Second-order bounds on the spin population of C6 in the guanine radical cation

The guanine radical cation, C₅H₅N₅O⁺, has the SMILES Nc1nc2[nH]cnc2c(=O)[nH]1 when neutral, whose order numbers its heavy atoms. It is held planar, with these (y, z) in Å: N1 (0.53, 2.82), C2 (0.14, 1.55), N3 (1.13, 0.61), C4 (0.69, −0.63), N5 (1.43, −1.78), C6 (0.54, −2.82), N7 (−0.74, −2.42), C8 (−0.68, −1.09), C9 (−1.74, −0.09), O10 (−2.94, −0.25), N11 (−1.18, 1.24), H on N1 (1.53, 3.01), H on N1 (−0.11, 3.60). The other hydrogens lie on the outer bisectors, with N–H = 1.01 Å and C–H = 1.09 Å. Ĥ is the Coulomb Hamiltonian of 7 of its 13 valence π electrons (70 electrons in all are frozen) in 8 orbitals: π₄² π₅² π₆² π₇¹ of Hartree–Fock (ROHF) in 6-31G, and the 4 virtual π combinations closest to the STO-3G space. Its rounded integrals define a finite-basis problem, not the continuum one. Energies are in Eh, with totals counted from E(ROHF) = −538.872 Eh. The spin-averaged Fock levels are π₄ −0.636 (26% on N7), π₅ −0.618 (32% on N11), π₆ −0.607 (27% on N1), π₇ −0.361 (30% on C8), π₈ −0.003 (38% on C2), π₉ 0.015 (33% on C9), π₁₀ 0.084 (27% on C6) and π₁₁ 0.202 (23% on C8). Percentages are uncertified weights of orbitals on atoms and, below, of vectors in excitations i → a of the ROHF determinant (only the largest are listed).

ψ is the lowest of 2352 ²A″ states (in Cs), and A is the spin population of C6, n↑ − n↓ on that atom for the largest S_z. Operators are projected on these states. Atomic orbitals are the valence STO-3G functions, projected on all valence π orbitals, inactive ones included, and Löwdin-orthogonalized. Enclose ⟨A⟩ in ψ with a width quadratic in the error of the trial states φ: configuration interaction truncated by excitation rank. A sharp floor under the second level may be used. Bounds are rounded outwards. Widths are taken from the printed bounds; other table entries, intermediate steps and diagnostics use unrounded values.

As exceptions, shares of the width and ratios quoted in the text come from the printed numbers. The bound s on the sine of φ's angle to ψ is rounded up.

The one-electron matrix of n↑ has the rounded eigenvalues 0 (×7), 0.826. Filling the unrounded ones from either end with 4 up spins and 3 down spins gives A₋ = −0.83 ≤ A ≤ A₊ = 0.83. The second ²A″ level (46% π₆ → π₇), rounded down, is β = 0.079. A verified Cholesky factorization of Ĥ − β plus a rank-one term proves that only ψ lies below it (this step needs the whole matrix, and is not timed below). Let E and a be the means in φ, r = (Ĥ − E)φ, σ = ‖r‖ and f = (A − a)φ. By Temple and Eckart, the sine of φ's angle to ψ is at most s = σ/√(σ² + (β − E)²).

For x ⊥ φ, subtracting [Ĥ, |x⟩⟨φ| − |φ⟩⟨x|] from A leaves ⟨A⟩ unchanged since ψ is an eigenstate (the hypervirial theorem). In φ, the mean becomes a′ = a − 2⟨r, x⟩ and the spread ρ = ‖f − Kx‖, where K is Ĥ − E projected off φ. Splitting ψ along and across φ then puts ⟨A⟩ between a′ ∓ 2sρ + s²(A∓ − a′ ∓ 2σ‖x‖), and solving Kx ≈ f removes the term linear in s.

CISDTQ5 has E = −0.0431 and σ = 0.002634, so s = 0.002634/√(0.002634² + 0.1221²) ≈ 0.0216. It has a = 0.250086, ‖f‖ = 0.4373 and ⟨r, f⟩ = −2.96×10⁻⁷. On f, K has mean 0.26158 and root mean square 0.29170, so the best multiple is x = (0.26158/0.29170²) f = 3.07 f, with ρ = 0.4373×√(1 − (0.26158/0.29170)²) ≈ 0.194. With x minimizing ρ among m vectors f, Kf, …:
m | ms | ρ | ‖x‖ | a′ | 2sρ | lower | upper
0 | – | 0.437 | 0 | 0.250086 | 0.0189 | 0.230 | 0.270
1 | 21 | 0.194 | 1.34 | 0.250088 | 0.00835 | 0.241 | 0.259
2 | 44 | 0.101 | 1.75 | 0.250087 | 0.00435 | 0.2452 | 0.2548
4 | 70 | 0.0489 | 1.94 | 0.250088 | 0.00211 | 0.2474 | 0.2525
8 | 110 | 0.00942 | 2.05 | 0.250086 | 0.000406 | 0.2491 | 0.2508
16 | 170 | 0.000354 | 2.05 | 0.250086 | 1.53×10⁻⁵ | 0.24956 | 0.25038
32 | 290 | 6.49×10⁻⁷ | 2.05 | 0.250086 | 2.80×10⁻⁸ | 0.24957 | 0.25037

At m = 16 the bounds are 0.250086 − 1.53×10⁻⁵ − 0.000465×(1.080 + 0.011) and 0.250086 + 1.53×10⁻⁵ + 0.000465×(0.580 + 0.011). The two terms in ρ are then 3.7% of the width, against 94% at m = 0. The last x is 25% π₄ → π₇, 25% π₇ → π₁₀ and 16% π₇ → π₉, and its largest contributions to a′ − a are 6.5×10⁻⁷ (π₄² π₅² π₆² → π₇ π₈² π₉² π₁₀), 6.2×10⁻⁷ (π₄² π₅² π₆² → π₈² π₉² π₁₀²) and 6.0×10⁻⁷ (π₄² π₅² π₆² → π₇ π₉² π₁₀ π₁₁²).

Diagonalization gives 0.2500864, from which these errors are counted. Each row uses the first m within 15% of its best width, and the last column divides its width by 0.00772, the distance from ROHF's 0.24237 to the uncertified true 0.25009 (A₋ or A₊ marks a bound no better than that):
φ | dimension | σ | s | error of a | of the last a′ | width at m = 0 | m used | lower | upper | relative width
ROHF | 1 | 0.189 | 0.923 | −0.0077 | −0.0033 | 1.7 | 0 | A₋ | A₊ | 220
CIS | 32 | 0.181 | 0.906 | 0.0064 | −0.0026 | 1.7 | 0 | A₋ | A₊ | 220
CISD | 278 | 0.0524 | 0.400 | 0.00093 | 9.7×10⁻⁵ | 0.97 | 8 | 0.03 | 0.39 | 47
CISDT | 984 | 0.0359 | 0.284 | 0.00012 | −2.0×10⁻⁶ | 0.64 | 8 | 0.14 | 0.32 | 23
CISDTQ | 1835 | 0.00675 | 0.0552 | 1.2×10⁻⁵ | 9.9×10⁻⁷ | 0.12 | 16 | 0.2466 | 0.2520 | 0.70
CISDTQ5 | 2264 | 0.00263 | 0.0216 | −5.2×10⁻⁷ | −1.9×10⁻⁸ | 0.040 | 16 | 0.24956 | 0.25038 | 0.11
CISDTQ56 | 2348 | 0.000130 | 0.00107 | 4.0×10⁻⁸ | <10⁻⁸ | 0.0020 | 32 | 0.2500851 | 0.2500871 | 0.00026

For ROHF and CIS the commutator gains less than 15%. From CIS to CISDTQ56, s falls 850-fold, the plain width 850-fold and the corrected one 830000-fold. The ROHF value, 0.242370901, is first excluded by CISDTQ, and CISDTQ56 proves that correlation in this space raises ⟨A⟩ by 0.0077141 to 0.0077162. ⟨A⟩ is positive, as CISD is the first to prove. Of the uncertified shift, 0.00772, changes of spin occupation (chiefly π₄ +0.010, π₇ −0.041, π₉ +0.011, π₁₀ +0.005 and π₁₁ +0.006) supply −0.00601. The other 0.01373 is off-diagonal, A_pq times the spin density matrix, with its largest terms from π₄–π₇ (2×0.141×(−0.0572) ≈ −0.016), π₄–π₁₀ (2×0.149×0.0360 ≈ 0.011) and π₇–π₁₀ (2×0.256×0.0196 ≈ 0.010).